Raising a lower bound one three-body moment at a time: one C–H σ bond and one C–N σ bond of the molecule C1C2NC12 with its N–C4 bond stretched to 1.70 Å

The molecule C₃H₅N (SMILES C1C2NC12, with its heavy atoms numbered from the left), with its N–C4 bond stretched from 1.46 to 1.70 Å. Bond lengths in Å: C4–H9 1.06. We keep 4 electrons in 4 localized RHF/6-31G orbitals, and freeze the other 26. Filled in the mean field: 1 = σ(C4–H9), 2 = σ(N–C4). Empty: 3 = σ*(N–C4), 4 = σ*(C4–H9).

Let a_p and b_p remove an up and a down electron from orbital p, and E_pq = a_p†a_q + b_p†b_q. Then H = Σ h_pq E_pq + ½ Σ (pq|rs) (E_pq E_rs − δ_qr E_ps) is defined by these rounded integrals, with h_pq = h_qp and (pq|rs) = (qp|rs) = (rs|pq). Any others are set to zero. That can drop small repulsion integrals, apart from their mean field, which we add to h. With that and the rounding, this H is only a model of the active space. Energies are in millihartree.
h11 = −2148, h22 = −1825, h33 = −1400, h44 = −1173, h12 = −80, h13 = 46, h14 = −151, h23 = 185, h24 = −27, h34 = 58
(11|11) = 698, (11|22) = 361, (11|33) = 417, (11|44) = 654, (22|22) = 563, (22|33) = 549, (22|44) = 352, (33|33) = 581, (33|44) = 408, (44|44) = 668
(12|12) = 18, (13|13) = 31, (14|14) = 156, (23|23) = 167, (24|24) = 13, (34|34) = 23
(11|12) = −2, (11|13) = 10, (11|14) = 19, (11|23) = −121, (11|24) = 21, (11|34) = 4, (22|12) = 24, (22|13) = −33, (22|14) = 71, (22|23) = 34, (22|24) = −3, (22|34) = −13, (33|12) = 18, (33|13) = −24, (33|14) = 96, (33|23) = −3, (33|24) = −5, (33|34) = −3, (44|12) = −4, (44|13) = 10, (44|14) = −14, (44|23) = −117, (44|24) = 20, (44|34) = 7
(12|13) = −22, (12|14) = 12, (12|23) = −9, (12|24) = 11, (12|34) = −15, (13|14) = −4, (13|24) = −13, (13|34) = 22, (14|23) = −41, (14|24) = −9, (14|34) = 10, (23|24) = −11, (23|34) = −10, (24|34) = −15

E₀ is the lowest energy of this finite-basis H for N↑ = 2 up and N↓ = 2 down electrons. Write u_p = a_p†a_p and d_p = b_p†b_p for the occupations. ⟨H⟩ is linear in the moments, the expectation values of normal-ordered products, which make up the reduced density matrices (RDMs). As H is real, we can take the state to be real, so that a product and its adjoint have the same moment. We also average every state over exchanging up and down, so that ⟨d1⟩ = ⟨u1⟩ and so on. Minimizing ⟨H⟩ over all values of the moments that meet a chosen set of necessary conditions is a semidefinite program, and gives a lower bound (the variational 2-RDM method, or bootstrap).

The N-representability conditions that we impose are:
- Sum rules: ⟨(N↑ − 2)X⟩ = ⟨(N↓ − 2)X⟩ = 0, where X is 1, a_p†a_q or b_p†b_q.
- Products of occupations have the moments of some probability distribution over determinants. Any other moment has the box bounds ±0.5.
- The square O†O has ⟨O†O⟩ ≥ 0 for every real combination O of the operators in a chosen basis, so that their moment matrix ⟨A†B⟩ is positive semidefinite. It has a block for each way of changing N↑ and N↓, up to exchanging them: a†a (with b†b and 1), a†b, aa, ba, a†a†, a†b†, a and a†. Complete blocks give the P (pair), Q (hole pair) and G (particle–hole) conditions.

This H is small enough to diagonalize, so we do that first. To make a trial state, we take the main kets of the exact lowest state, and optimize and round their amplitudes. This trial state, which we don't normalize, gives an upper bound. In its kets, pq creates the singlet pair a_p†b_q† + a_q†b_p†, and pp creates a_p†b_p†.
ψ = 500|11 22⟩ − 77|11 33⟩ − 41|22 44⟩ + 11|14 23⟩ − 7|22 33⟩ + 7|33 44⟩ + 6|11 34⟩ + 6|13 24⟩ − 4|11 23⟩ − 3|11 44⟩ − 3|12 44⟩
Its energy is U ≈ −5318.672, and its correlation energy, counted from its first ket, is 42. The orbitals hold 1.98, 1.95, 0.05 and 0.02 electrons. By the gap we mean U minus the lower bound, and by a gain or loss a rise or fall of the lower bound.

Let T be a product that moves one or two electrons, and let Π project on a pattern of occupations of some spin orbitals that T leaves alone, its spectators. The Cauchy–Schwarz inequality gives |⟨ΠT⟩| ≤ √(⟨ΠT†T⟩⟨ΠTT†⟩), which is the condition from a 2×2 moment matrix. For T = a1†a2, say, T†T = u2(1 − u1) and TT† = u1(1 − u2). So the right side has the probabilities of the determinants that ΠT acts on and leads to, and our distribution gives both. With one spectator for a T that moves two electrons, or two for a T that moves one, the left sides for all the patterns share a single new three-body moment z: the average of T times the spectators' occupations. Each confines z to an interval, and if the intervals don't meet, the minimizer is ruled out.

We start with these operators in the basis:
Complete blocks: aa, ba, a†a†, a†b†
The bound is then −5348.9.

At each step we add one three-body moment with its inequalities. A candidate's conflict is the highest lower end of its intervals minus the lowest upper end, which is never positive in a true state. We work it out for every new moment whose patterns can all occur. Where it is positive, we shortlist the moments with the largest conflicts, the best by a cheap score that uses ψ, and a few at random. We try each candidate by solving again, and keep the best. Those that we show or work through are picked afterwards: the winner, and a random sample of the others. Choices are made before rounding, and ties or very near ties are broken arbitrarily. Gains, losses and computed bounds follow from the rounded gaps, so a very small gain or loss shows as zero. Moments, matrix entries, weights and other diagnostics are each rounded from unrounded values, so they can disagree in the last digits, or show as zero when small. Numbers are computed in floating point unless they are called proved. Proved bounds are rounded outwards, and the windows between them come from the printed numbers, as do percentages. By the minimizer we mean the optimal moments, taken near their analytic centre if they aren't unique.

Step 1. The gap is 30.2. We try 15 candidates, and show 10.
The off-diagonal moments that lower the minimizer's energy most, relative to ψ, are ⟨a1†b2†b3a4⟩ = 0.14 (0.02 in ψ; coefficient −164 in ⟨H⟩, counting every term with this moment), ⟨a1†b1†b4a4⟩ = −0.15 (−0.08 in ψ; coefficient 312 in ⟨H⟩), ⟨a1†a2†a4a3⟩ = −0.15 (−0.01 in ψ; coefficient 112 in ⟨H⟩) and ⟨a2†a3⟩ = −0.012 (−0.007 in ψ; coefficient 740 in ⟨H⟩).
The minimizer's likeliest determinants, leaving out mirror images, have these probabilities (and in ψ): u1u2d1d2 0.97 (0.97), u3u4d3d4 0.022 (0.0002), u1u3d1d3 0.0025 (0.023).
(a) Take T = a1†a2†a4a3 and z = ⟨d1T⟩. The minimizer has ⟨T⟩ = −0.146 (−0.01 in ψ; coefficient 112 in ⟨H⟩).
For d1 = 1, |z| ≤ √(0.000024 × 0.98) = 0.005.
For d1 = 0, |⟨T⟩ − z| ≤ √(0.022 × 0.000024) = 0.001, so −0.147 ≤ z ≤ −0.145.
The conflict is 0.140, and adding z gains 10.8.
(b) Take T = a1†b1†b4a4 and z = ⟨u2T⟩. The minimizer has ⟨T⟩ = −0.146 (−0.08 in ψ; coefficient 312 in ⟨H⟩).
For u2 = 1, |z| ≤ √(0.00012 × 0.98) = 0.011.
For u2 = 0, |⟨T⟩ − z| ≤ √(0.022 × 0.0026) = 0.008, so −0.154 ≤ z ≤ −0.138.
The conflict is 0.127, and adding z gains 13.9.
Other candidates:
T | spectators | conflict | gain
a1†a3 | u4, d1 | 0.010 | 0.1
a1†a2†a4a3 | d2 | 0.14 | 10.4
a1†a2†a4a3 | d4 | 0.14 | 10.7
a1†b1†b4a4 | u3 | 0.13 | 13.9
a1†b2†b3a4 | u2 | 0.14 | 10.2
a1†b2†b3a4 | u3 | 0.14 | 10.2
a1†b2†b3a4 | d1 | 0.14 | 10.4
a2†b2†b3a3 | u4 | 0.10 | 12.0
We keep T = a1†b1†b4a4 with spectator u2.

Step 2. The gap is 16.33. We try 15 candidates, and show 10.
(a) Take T = a1†a2†a4a3 and z = ⟨d3T⟩. The minimizer has ⟨T⟩ = −0.080 (−0.01 in ψ; coefficient 112 in ⟨H⟩).
For d3 = 1, |z| ≤ √(0.0066 × 0.00011) = 0.001.
For d3 = 0, |⟨T⟩ − z| ≤ √(0.00011 × 0.96) = 0.010, so −0.090 ≤ z ≤ −0.070.
The conflict is 0.069, and adding z gains 2.91.
(b) Take T = a1†b2†b3a4 and z = ⟨u3T⟩. The minimizer has ⟨T⟩ = 0.075 (0.02 in ψ; coefficient −164 in ⟨H⟩).
For u3 = 1, |z| ≤ √(0.0066 × 0.00011) = 0.001.
For u3 = 0, |⟨T⟩ − z| ≤ √(0.00011 × 0.96) = 0.010, so 0.065 ≤ z ≤ 0.085.
The conflict is 0.064, and adding z gains 2.41.
Other candidates:
T | spectators | conflict | gain
a3†a4 | d1, d2 | 0.0019 | 0.03
a1†b1†b3a3 | u4 | 0.037 | 0.65
a1†b2†b3a4 | u2 | 0.064 | 2.41
a1†b2†b3a4 | d1 | 0.065 | 1.43
a1†b2†b3a4 | d4 | 0.065 | 1.43
a1†b2†b4a2 | u4 | 0.0010 | 0.02
a2†b2†b4a4 | u3 | 0.029 | 0.18
a3†b4†b3a4 | u1 | 0.0034 | 0.47
We keep T = a1†a2†a4a3 with spectator d3.

Step 3. The gap is 13.42. We try 16 candidates, and show 11.
Off the diagonal, the energy is lowered most by ⟨a2†a3⟩ = −0.017 (−0.007 in ψ; coefficient 740 in ⟨H⟩), ⟨a1†b2†b3a4⟩ = 0.06 (0.02 in ψ; coefficient −164 in ⟨H⟩), ⟨a1†a2†a4a3⟩ = −0.06 (−0.01 in ψ; coefficient 112 in ⟨H⟩) and ⟨a2†b2†b3a3⟩ = −0.167 (−0.150 in ψ; coefficient 334 in ⟨H⟩).
(a) Take T = a2†a3 and z = ⟨d2d4T⟩. The minimizer has ⟨T⟩ = −0.0169 (−0.007 in ψ; coefficient 740 in ⟨H⟩), ⟨d2T⟩ = −0.0204 (−0.008 in ψ; coefficient 136 in ⟨H⟩) and ⟨d4T⟩ = −0.0008 (0.0000 in ψ; coefficient −468 in ⟨H⟩).
For d2 = 1 and d4 = 1, |z| ≤ √(0.0042 × 0.00379) = 0.0040.
For d2 = 1 and d4 = 0, |⟨d2T⟩ − z| ≤ √(0.0000016 × 0.96) = 0.0012, so −0.0216 ≤ z ≤ −0.0192.
For d2 = 0 and d4 = 1, |⟨d4T⟩ − z| ≤ √(0.00037 × 0.0042) = 0.0012, so −0.0020 ≤ z ≤ 0.0004.
For d2 = 0 and d4 = 0, |⟨T⟩ − ⟨d2T⟩ − ⟨d4T⟩ + z| ≤ √(0.030 × 0.0000016) = 0.0002, so −0.0045 ≤ z ≤ −0.0041.
The conflict is 0.0172, and adding z gains 0.07.
(b) Take T = a1†b2†b3a4 and z = ⟨d1T⟩. The minimizer has ⟨T⟩ = 0.062 (0.02 in ψ; coefficient −164 in ⟨H⟩).
For d1 = 1, |z| ≤ √(0.00033 × 0.96) = 0.018.
For d1 = 0, |⟨T⟩ − z| ≤ √(0.0043 × 0) = 0.000, so 0.062 ≤ z ≤ 0.062.
The conflict is 0.044, and adding z gains 2.23.
Other candidates:
T | spectators | conflict | gain
a2†a3 | u1, d2 | 0.016 | 0.06
a2†a3 | u1, d3 | 0.016 | 0.06
a2†a3 | u4, d3 | 0.016 | 0.06
a2†a3 | d1, d2 | 0.017 | 0.10
a1†a2†a4a3 | d1 | 0.046 | 0.97
a1†a2†a4a3 | d4 | 0.046 | 0.97
a1†b1†b3a3 | u2 | 0.033 | 0.57
a1†b1†b3a3 | u4 | 0.033 | 0.57
a1†b4†b2a3 | u4 | 0.00031 | 0.00
We keep T = a1†b2†b3a4 with spectator d1.

Step 4. The gap is 11.19. We try 15 candidates, and show 10.
The minimizer's likeliest determinants, leaving out mirror images, have these probabilities (and in ψ): u1u2d1d2 0.96 (0.97), u1u3d1d3 0.024 (0.023), u2u4d2d4 0.0059 (0.0065), u1u3d3d4 0.0023 (0.0000), u2u4d3d4 0.0023 (0.0000).
(a) Take T = a1†b2†b4a3 and z = ⟨d1T⟩. The minimizer has ⟨T⟩ = 0.041 (0.012 in ψ; coefficient −52 in ⟨H⟩).
For d1 = 1, |z| ≤ √(0.000077 × 0.96) = 0.009.
For d1 = 0, |⟨T⟩ − z| ≤ √(0 × 0.000077) = 0.000, so 0.041 ≤ z ≤ 0.041.
The conflict is 0.032, and adding z gains 0.62.
(b) Take T = a1†b2†b4a3 and z = ⟨d3T⟩. The minimizer has ⟨T⟩ = 0.041 (0.012 in ψ; coefficient −52 in ⟨H⟩).
For d3 = 1, |z| ≤ √(0 × 0.000077) = 0.000.
For d3 = 0, |⟨T⟩ − z| ≤ √(0.000077 × 0.96) = 0.009, so 0.032 ≤ z ≤ 0.050.
The conflict is 0.032, and adding z gains 0.62.
Other candidates:
T | spectators | conflict | gain
a1†a4 | u3, d1 | 0.0016 | 0.04
a1†a4 | u3, d3 | 0.0045 | 0.18
a2†a3 | u4, d3 | 0.0076 | 0.09
a2†a3 | d1, d2 | 0.010 | 0.03
a2†a3 | d1, d3 | 0.010 | 0.02
a1†b1†b3a3 | u2 | 0.027 | 0.35
a1†b2†b4a3 | u2 | 0.032 | 0.72
a1†b2†b4a3 | u4 | 0.032 | 0.72
We keep T = a1†b2†b4a3 with spectator u2.

Step 5. The gap is 10.47. We try 17 candidates, and show 8.
Off the diagonal, the energy is lowered most by ⟨a2†a3⟩ = −0.014 (−0.007 in ψ; coefficient 740 in ⟨H⟩), ⟨a2†b2†b3a3⟩ = −0.166 (−0.150 in ψ; coefficient 334 in ⟨H⟩), ⟨a1†b2†b3a4⟩ = 0.049 (0.022 in ψ; coefficient −164 in ⟨H⟩) and ⟨a1†b1†b4a4⟩ = −0.095 (−0.081 in ψ; coefficient 312 in ⟨H⟩).
(a) Take T = a1†a3 and z = ⟨d1d2T⟩. The minimizer has ⟨T⟩ = 0.0147 (0.000 in ψ; coefficient 184 in ⟨H⟩), ⟨d1T⟩ = 0.0149 (0.000 in ψ; coefficient 40 in ⟨H⟩) and ⟨d2T⟩ = 0.0158 (0.000 in ψ; coefficient −132 in ⟨H⟩).
For d1 = 1 and d2 = 1, |z| ≤ √(0 × 0.96) = 0.0000.
For d1 = 1 and d2 = 0, |⟨d1T⟩ − z| ≤ √(0.0027 × 0.000024) = 0.0003, so 0.0146 ≤ z ≤ 0.0152.
For d1 = 0 and d2 = 1, |⟨d2T⟩ − z| ≤ √(0.0020 × 0.00026) = 0.0007, so 0.0151 ≤ z ≤ 0.0165.
For d1 = 0 and d2 = 0, |⟨T⟩ − ⟨d1T⟩ − ⟨d2T⟩ + z| ≤ √(0 × 0.00000079) = 0.0000, so 0.0160 ≤ z ≤ 0.0160.
The conflict is 0.0160, and adding z gains 0.12.
(b) Take T = a1†b1†b3a3 and z = ⟨u2T⟩. The minimizer has ⟨T⟩ = −0.026 (−0.014 in ψ; coefficient 62 in ⟨H⟩).
For u2 = 1, |z| ≤ √(0 × 0.96) = 0.000.
For u2 = 0, |⟨T⟩ − z| ≤ √(0 × 0) = 0.000, so −0.026 ≤ z ≤ −0.026.
The conflict is 0.026, and adding z gains 0.43.
Other candidates:
T | spectators | conflict | gain
a1†a3 | u2, d4 | 0.016 | 0.12
a1†a3 | u4, d4 | 0.016 | 0.12
a2†a3 | d1, d3 | 0.0089 | 0.02
a2†a3 | d3, d4 | 0.0090 | 0.03
a1†b2†b4a4 | d3 | 0.017 | 0.19
a2†b2†b4a3 | d1 | 0.015 | 0.16
We keep T = a1†b1†b3a3 with spectator u2.

Step 6. The gap is 10.04. We try 15 candidates, and show 10.
(a) Take T = a2†a3 and z = ⟨d3d4T⟩. The minimizer has ⟨T⟩ = −0.0150 (−0.007 in ψ; coefficient 740 in ⟨H⟩), ⟨d3T⟩ = 0.0033 (0.0012 in ψ; coefficient −12 in ⟨H⟩) and ⟨d4T⟩ = −0.0031 (0.0000 in ψ; coefficient −468 in ⟨H⟩).
For d3 = 1 and d4 = 1, |z| ≤ √(0.0025 × 0.00153) = 0.0020.
For d3 = 1 and d4 = 0, |⟨d3T⟩ − z| ≤ √(0.027 × 0.000058) = 0.0013, so 0.0020 ≤ z ≤ 0.0046.
For d3 = 0 and d4 = 1, |⟨d4T⟩ − z| ≤ √(0.00172 × 0.0066) = 0.0034, so −0.0065 ≤ z ≤ 0.0003.
For d3 = 0 and d4 = 0, |⟨T⟩ − ⟨d3T⟩ − ⟨d4T⟩ + z| ≤ √(0.0000250 × 0.96) = 0.0049, so 0.0103 ≤ z ≤ 0.0201.
The conflict is 0.0100, and adding z gains 0.04.
(b) Take T = a3†a4 and z = ⟨u2d2T⟩. The minimizer has ⟨T⟩ = −0.0025 (−0.0017 in ψ; coefficient 232 in ⟨H⟩), ⟨u2T⟩ = 0.0006 (0.0001 in ψ; coefficient −8 in ⟨H⟩) and ⟨d2T⟩ = 0.0022 (0.0001 in ψ; coefficient −52 in ⟨H⟩).
For u2 = 1 and d2 = 1, |z| ≤ √(0.0066 × 0.00020) = 0.0011.
For u2 = 1 and d2 = 0, |⟨u2T⟩ − z| ≤ √(0.0016 × 0.00021) = 0.0006, so 0.0000 ≤ z ≤ 0.0012.
For u2 = 0 and d2 = 1, |⟨d2T⟩ − z| ≤ √(0.00021 × 0.000058) = 0.0001, so 0.0021 ≤ z ≤ 0.0023.
For u2 = 0 and d2 = 0, |⟨T⟩ − ⟨u2T⟩ − ⟨d2T⟩ + z| ≤ √(0.000155 × 0.027) = 0.0020, so 0.0033 ≤ z ≤ 0.0073.
The conflict is 0.0022, and adding z gains 0.16.
Other candidates:
T | spectators | conflict | gain
a1†a3 | d3, d4 | 0.018 | 0.08
a2†a3 | u1, d3 | 0.0075 | 0.14
a2†a3 | u4, d2 | 0.0075 | 0.15
a2†a3 | u4, d3 | 0.0075 | 0.14
a2†a3 | d1, d2 | 0.010 | 0.04
a1†b2†b3a4 | u2 | 0.010 | 0.12
a1†b3†b2a4 | d1 | 0.0094 | 0.62
a1†b4†b2a3 | d3 | 0.0014 | 0.05
We keep T = a1†b3†b2a4 with spectator d1.

Step 7. The gap is 9.42. We try 17 candidates, and show 8.
Off the diagonal, the energy is lowered most by ⟨a2†a3⟩ = −0.014 (−0.007 in ψ; coefficient 740 in ⟨H⟩), ⟨a1†b2†b3a4⟩ = 0.053 (0.022 in ψ; coefficient −164 in ⟨H⟩), ⟨a2†b2†b3a3⟩ = −0.165 (−0.150 in ψ; coefficient 334 in ⟨H⟩) and ⟨a1†a2†a4a3⟩ = −0.042 (−0.010 in ψ; coefficient 112 in ⟨H⟩).
The minimizer's likeliest determinants, leaving out mirror images, have these probabilities (and in ψ): u1u2d1d2 0.96 (0.97), u1u3d1d3 0.022 (0.023), u2u4d2d4 0.0063 (0.0065), u1u3d3d4 0.0029 (0.0000), u2u4d3d4 0.0014 (0.0000), u1u2d3d4 0.0002 (0.0001), u2u3d2d3 0.0002 (0.0002).
(a) Take T = a2†a4 and z = ⟨u1d2T⟩. The minimizer has ⟨T⟩ = 0.00148 (−0.0001 in ψ; coefficient −108 in ⟨H⟩), ⟨u1T⟩ = 0.00260 (−0.0001 in ψ; coefficient 36 in ⟨H⟩) and ⟨d2T⟩ = 0.00141 (0.0000 in ψ; coefficient −12 in ⟨H⟩).
For u1 = 1 and d2 = 1, |z| ≤ √(0.0001619 × 0.9615) = 0.01248.
For u1 = 1 and d2 = 0, |⟨u1T⟩ − z| ≤ √(0.000149 × 0.00023) = 0.00019, so 0.00241 ≤ z ≤ 0.00279.
For u1 = 0 and d2 = 1, |⟨d2T⟩ − z| ≤ √(0.00165 × 0.000210) = 0.00059, so 0.00082 ≤ z ≤ 0.00200.
For u1 = 0 and d2 = 0, |⟨T⟩ − ⟨u1T⟩ − ⟨d2T⟩ + z| ≤ √(0.00301 × 0.000162) = 0.00070, so 0.00183 ≤ z ≤ 0.00323.
The conflict is 0.00041, and adding z gains 0.01.
(b) Take T = a1†a3†a4a2 and z = ⟨d1T⟩. The minimizer has ⟨T⟩ = −0.0139 (0.005 in ψ; coefficient 104 in ⟨H⟩).
For d1 = 1, |z| ≤ √(0.000022 × 0.022) = 0.0007.
For d1 = 0, |⟨T⟩ − z| ≤ √(0.0077 × 0.00288) = 0.0047, so −0.0186 ≤ z ≤ −0.0092.
The conflict is 0.0085, and adding z gains 0.75.
Other candidates:
T | spectators | conflict | gain
a1†a2 | d1, d2 | 0.0014 | 0.04
a3†a4 | d1, d2 | 0.0073 | 0.33
a3†a4 | d1, d4 | 0.0067 | 0.34
a1†b1†b4a3 | u2 | 0.011 | 0.03
a1†b1†b4a3 | u4 | 0.011 | 0.03
a1†b2†b3a4 | u2 | 0.015 | 0.22
We keep T = a1†a3†a4a2 with spectator d1.

Step 8. The gap is 8.67. We try 15 candidates, and show 7.
Take T = a2†b2†b3a3 and z = ⟨u1T⟩. The minimizer has ⟨T⟩ = −0.1611 (−0.150 in ψ; coefficient 334 in ⟨H⟩).
For u1 = 1, |z| ≤ √(0.02381 × 0.9628) = 0.1514.
For u1 = 0, |⟨T⟩ − z| ≤ √(0.00304 × 0.0058) = 0.0042, so −0.1653 ≤ z ≤ −0.1569.
The conflict is 0.0055, and adding z gains 0.46.
Other candidates:
T | spectators | conflict | gain
a3†a4 | u1, d1 | 0.0076 | 0.35
a3†a4 | u2, d1 | 0.0076 | 0.35
a1†b1†b4a3 | u2 | 0.012 | 0.03
a1†b2†b3a4 | u3 | 0.016 | 0.23
a1†b2†b4a4 | d3 | 0.0074 | 0.07
a1†b4†b2a4 | d3 | 0.0024 | 0.06
We keep T = a2†b2†b3a3 with spectator u1.

Step 9. The gap is 8.21. We try 15 candidates, and show 7.
Off the diagonal, the energy is lowered most by ⟨a2†a3⟩ = −0.015 (−0.007 in ψ; coefficient 740 in ⟨H⟩), ⟨a1†b2†b3a4⟩ = 0.048 (0.022 in ψ; coefficient −164 in ⟨H⟩), ⟨a1†a2†a4a3⟩ = −0.043 (−0.010 in ψ; coefficient 112 in ⟨H⟩) and ⟨a2†b2†b3a3⟩ = −0.161 (−0.150 in ψ; coefficient 334 in ⟨H⟩).
Take T = a3†a4 and z = ⟨u1d1T⟩. The minimizer has ⟨T⟩ = −0.0040 (−0.0017 in ψ; coefficient 232 in ⟨H⟩), ⟨u1T⟩ = −0.0023 (−0.0017 in ψ; coefficient 32 in ⟨H⟩) and ⟨d1T⟩ = −0.0072 (−0.002 in ψ; coefficient 16 in ⟨H⟩).
For u1 = 1 and d1 = 1, |z| ≤ √(0 × 0.024) = 0.0000.
For u1 = 1 and d1 = 0, |⟨u1T⟩ − z| ≤ √(0.00021 × 0.0023) = 0.0007, so −0.0030 ≤ z ≤ −0.0016.
For u1 = 0 and d1 = 1, |⟨d1T⟩ − z| ≤ √(0.00063 × 0.00021) = 0.0004, so −0.0076 ≤ z ≤ −0.0068.
For u1 = 0 and d1 = 0, |⟨T⟩ − ⟨u1T⟩ − ⟨d1T⟩ + z| ≤ √(0.0074 × 0.00025) = 0.0014, so −0.0069 ≤ z ≤ −0.0041.
The conflict is 0.0068, and adding z gains 0.32.
Other candidates:
T | spectators | conflict | gain
a3†a4 | u1, d2 | 0.0048 | 0.24
a3†a4 | u2, d1 | 0.0068 | 0.32
a1†b1†b4a3 | u4 | 0.012 | 0.04
a2†b2†b4a4 | u1 | 0.011 | 0.04
a2†b2†b4a4 | u3 | 0.011 | 0.04
a1†b3†b4a2 | d1 | 0.00057 | 0.00
We keep T = a3†a4 with spectators u1 and d1.

Step 10. The gap is 7.89. We try 15 candidates, and show 8.
The minimizer's likeliest determinants, leaving out mirror images, have these probabilities (and in ψ): u1u2d1d2 0.96 (0.97), u1u3d1d3 0.024 (0.023), u2u4d2d4 0.0057 (0.0065), u1u3d3d4 0.0018 (0.0000), u2u4d3d4 0.0016 (0.0000), u1u3d2d4 0.0005 (0.0005), u2u3d2d3 0.0002 (0.0002).
(a) Take T = a2†a3 and z = ⟨d2d4T⟩. The minimizer has ⟨T⟩ = −0.0158 (−0.007 in ψ; coefficient 740 in ⟨H⟩), ⟨d2T⟩ = −0.0192 (−0.008 in ψ; coefficient 136 in ⟨H⟩) and ⟨d4T⟩ = −0.0010 (0.0000 in ψ; coefficient −468 in ⟨H⟩).
For d2 = 1 and d4 = 1, |z| ≤ √(0.00216 × 0.0057) = 0.0035.
For d2 = 1 and d4 = 0, |⟨d2T⟩ − z| ≤ √(0.000166 × 0.962) = 0.0126, so −0.0318 ≤ z ≤ −0.0066.
For d2 = 0 and d4 = 1, |⟨d4T⟩ − z| ≤ √(0.0018 × 0.0018) = 0.0018, so −0.0028 ≤ z ≤ 0.0008.
For d2 = 0 and d4 = 0, |⟨T⟩ − ⟨d2T⟩ − ⟨d4T⟩ + z| ≤ √(0.0256 × 0.00052) = 0.0036, so −0.0080 ≤ z ≤ −0.0008.
The conflict is 0.0038, and adding z gains 0.00.
(b) Take T = a1†b1†b4a3 and z = ⟨u4T⟩. The minimizer has ⟨T⟩ = 0.0102 (0.000 in ψ; coefficient −16 in ⟨H⟩).
For u4 = 1, |z| ≤ √(0.0016 × 0) = 0.0000.
For u4 = 0, |⟨T⟩ − z| ≤ √(0.00000092 × 0.96) = 0.0009, so 0.0093 ≤ z ≤ 0.0111.
The conflict is 0.0093, and adding z gains 0.02.
Other candidates:
T | spectators | conflict | gain
a1†a3 | u2, d1 | 0.0039 | 0.03
a2†a3 | d1, d2 | 0.0033 | 0.00
a2†a3 | d1, d3 | 0.0029 | 0.00
a1†b1†b4a3 | u2 | 0.0093 | 0.02
a1†b2†b4a4 | d1 | 0.017 | 0.19
a2†b2†b4a3 | d1 | 0.019 | 0.19
We keep T = a2†b2†b4a3 with spectator d1.

Step 11. The gap is 7.70. We try 15 candidates, and show 9.
Off the diagonal, the energy is lowered most by ⟨a2†a3⟩ = −0.016 (−0.007 in ψ; coefficient 740 in ⟨H⟩), ⟨a1†b2†b3a4⟩ = 0.046 (0.022 in ψ; coefficient −164 in ⟨H⟩), ⟨a1†a2†a4a3⟩ = −0.042 (−0.010 in ψ; coefficient 112 in ⟨H⟩) and ⟨a2†b2†b3a3⟩ = −0.160 (−0.150 in ψ; coefficient 334 in ⟨H⟩).
(a) Take T = a1†a3 and z = ⟨u4d3T⟩. The minimizer has ⟨T⟩ = 0.0152 (0.000 in ψ; coefficient 184 in ⟨H⟩), ⟨u4T⟩ = −0.0007 (0.0000 in ψ; coefficient 0 in ⟨H⟩) and ⟨d3T⟩ = 0.0005 (0.0000 in ψ; coefficient −96 in ⟨H⟩).
For u4 = 1 and d3 = 1, |z| ≤ √(0.0014 × 0.00029) = 0.0006.
For u4 = 1 and d3 = 0, |⟨u4T⟩ − z| ≤ √(0.0018 × 0) = 0.0000, so −0.0007 ≤ z ≤ −0.0007.
For u4 = 0 and d3 = 1, |⟨d3T⟩ − z| ≤ √(0.00023 × 0.00016) = 0.0002, so 0.0003 ≤ z ≤ 0.0007.
For u4 = 0 and d3 = 0, |⟨T⟩ − ⟨u4T⟩ − ⟨d3T⟩ + z| ≤ √(0.000140 × 0.961) = 0.0116, so −0.0270 ≤ z ≤ −0.0038.
The conflict is 0.0041, and adding z gains 0.03.
(b) Take T = a1†b2†b4a4 and z = ⟨d1T⟩. The minimizer has ⟨T⟩ = 0.0146 (0.006 in ψ; coefficient −36 in ⟨H⟩).
For d1 = 1, |z| ≤ √(0.0000020 × 0.96) = 0.0014.
For d1 = 0, |⟨T⟩ − z| ≤ √(0.0017 × 0.00000030) = 0.0000, so 0.0146 ≤ z ≤ 0.0146.
The conflict is 0.0132, and adding z gains 0.10.
Other candidates:
T | spectators | conflict | gain
a1†a3 | u2, d1 | 0.0041 | 0.03
a1†a3 | u2, d3 | 0.0041 | 0.03
a2†a3 | d1, d2 | 0.0041 | 0.01
a2†a3 | d3, d4 | 0.0041 | 0.01
a1†b1†b4a3 | u2 | 0.010 | 0.02
a1†b1†b4a3 | u4 | 0.010 | 0.02
a1†b3†b4a3 | u2 | 0.0021 | 0.02
We keep T = a1†b2†b4a4 with spectator d1.

Step 12. The gap is 7.60. We try 16 candidates, and show 8.
(a) Take T = a1†a2 and z = ⟨u3d3T⟩. The minimizer has ⟨T⟩ = 0.0028 (0.0001 in ψ; coefficient −320 in ⟨H⟩), ⟨u3T⟩ = 0.0013 (−0.0001 in ψ; coefficient 72 in ⟨H⟩) and ⟨d3T⟩ = −0.0008 (−0.0003 in ψ; coefficient 72 in ⟨H⟩).
For u3 = 1 and d3 = 1, |z| ≤ √(0.000245 × 0.026) = 0.0025.
For u3 = 1 and d3 = 0, |⟨u3T⟩ − z| ≤ √(0.00012 × 0.00074) = 0.0003, so 0.0010 ≤ z ≤ 0.0016.
For u3 = 0 and d3 = 1, |⟨d3T⟩ − z| ≤ √(0.0021 × 0.00033) = 0.0008, so −0.0016 ≤ z ≤ 0.0000.
For u3 = 0 and d3 = 0, |⟨T⟩ − ⟨u3T⟩ − ⟨d3T⟩ + z| ≤ √(0.0060 × 0.00000012) = 0.0000, so −0.0023 ≤ z ≤ −0.0023.
The conflict is 0.0033, and adding z gains 0.12.
(b) Take T = a1†a3 and z = ⟨u2d1T⟩. The minimizer has ⟨T⟩ = 0.0142 (0.000 in ψ; coefficient 184 in ⟨H⟩), ⟨d1T⟩ = 0.0138 (0.000 in ψ; coefficient 40 in ⟨H⟩) and ⟨u2T⟩ = 0.0149 (0.000 in ψ; coefficient −96 in ⟨H⟩).
For u2 = 1 and d1 = 1, |z| ≤ √(0.000117 × 0.961) = 0.0106.
For u2 = 1 and d1 = 0, |⟨u2T⟩ − z| ≤ √(0.00025 × 0.00018) = 0.0002, so 0.0147 ≤ z ≤ 0.0151.
For u2 = 0 and d1 = 1, |⟨d1T⟩ − z| ≤ √(0.0018 × 0.00010) = 0.0004, so 0.0134 ≤ z ≤ 0.0142.
For u2 = 0 and d1 = 0, |⟨T⟩ − ⟨d1T⟩ − ⟨u2T⟩ + z| ≤ √(0.0014 × 0.00023) = 0.0006, so 0.0139 ≤ z ≤ 0.0151.
The conflict is 0.0041, and adding z gains 0.02.
Other candidates:
T | spectators | conflict | gain
a1†a3 | u4, d1 | 0.0041 | 0.02
a2†a3 | d2, d4 | 0.0032 | 0.00
a2†a3 | d3, d4 | 0.0034 | 0.00
a2†a4 | u3, d3 | 0.0034 | 0.00
a1†b1†b4a3 | u4 | 0.0051 | 0.00
a2†b2†b4a4 | u1 | 0.0073 | 0.02
We keep T = a1†a2 with spectators u3 and d3.

With 12 three-body moments, the bound is −5326.15 and the gap is 7.48. We stop here, because our limited search finds no candidate that gains much, though a wider one might. This is what each of the earlier moments is now worth:
T | spectators | gain when added | loss if removed now
a1†b1†b4a4 | u2 | 13.9 | 1.42
a1†a2†a4a3 | d3 | 2.91 | 2.56
a1†b2†b3a4 | d1 | 2.23 | 2.72
a1†b2†b4a3 | u2 | 0.72 | 0.84
a1†b1†b3a3 | u2 | 0.43 | 0.46
a1†b3†b2a4 | d1 | 0.62 | 0.84
a1†a3†a4a2 | d1 | 0.75 | 0.77
a2†b2†b3a3 | u1 | 0.46 | 0.63
a3†a4 | u1, d1 | 0.32 | 0.34
a2†b2†b4a3 | d1 | 0.19 | 0.13
a1†b2†b4a4 | d1 | 0.10 | 0.09
Adding all the 228 other such moments whose patterns can all occur would leave a gap of 6.83.
For comparison, complete P, Q and G conditions with our distribution over determinants but none of these inequalities would leave a gap of 1.547. Adding the T1 and T2 conditions as well, ⟨O†O + OO†⟩ ≥ 0 for every cubic O, would leave 0.222.

The sum-of-squares certificate for the conditions that we chose, rounded to rational numbers and verified in exact arithmetic, proves E₀ ≥ −5326.16.

With the trial state, we have proved −5326.16 ≤ E₀ ≤ −5318.67, a window of 7.49, or 18% of ψ's correlation energy. Our earlier diagonalization gave E₀ ≈ −5318.89, so the lower bound is off by 7.27 and the upper by 0.22.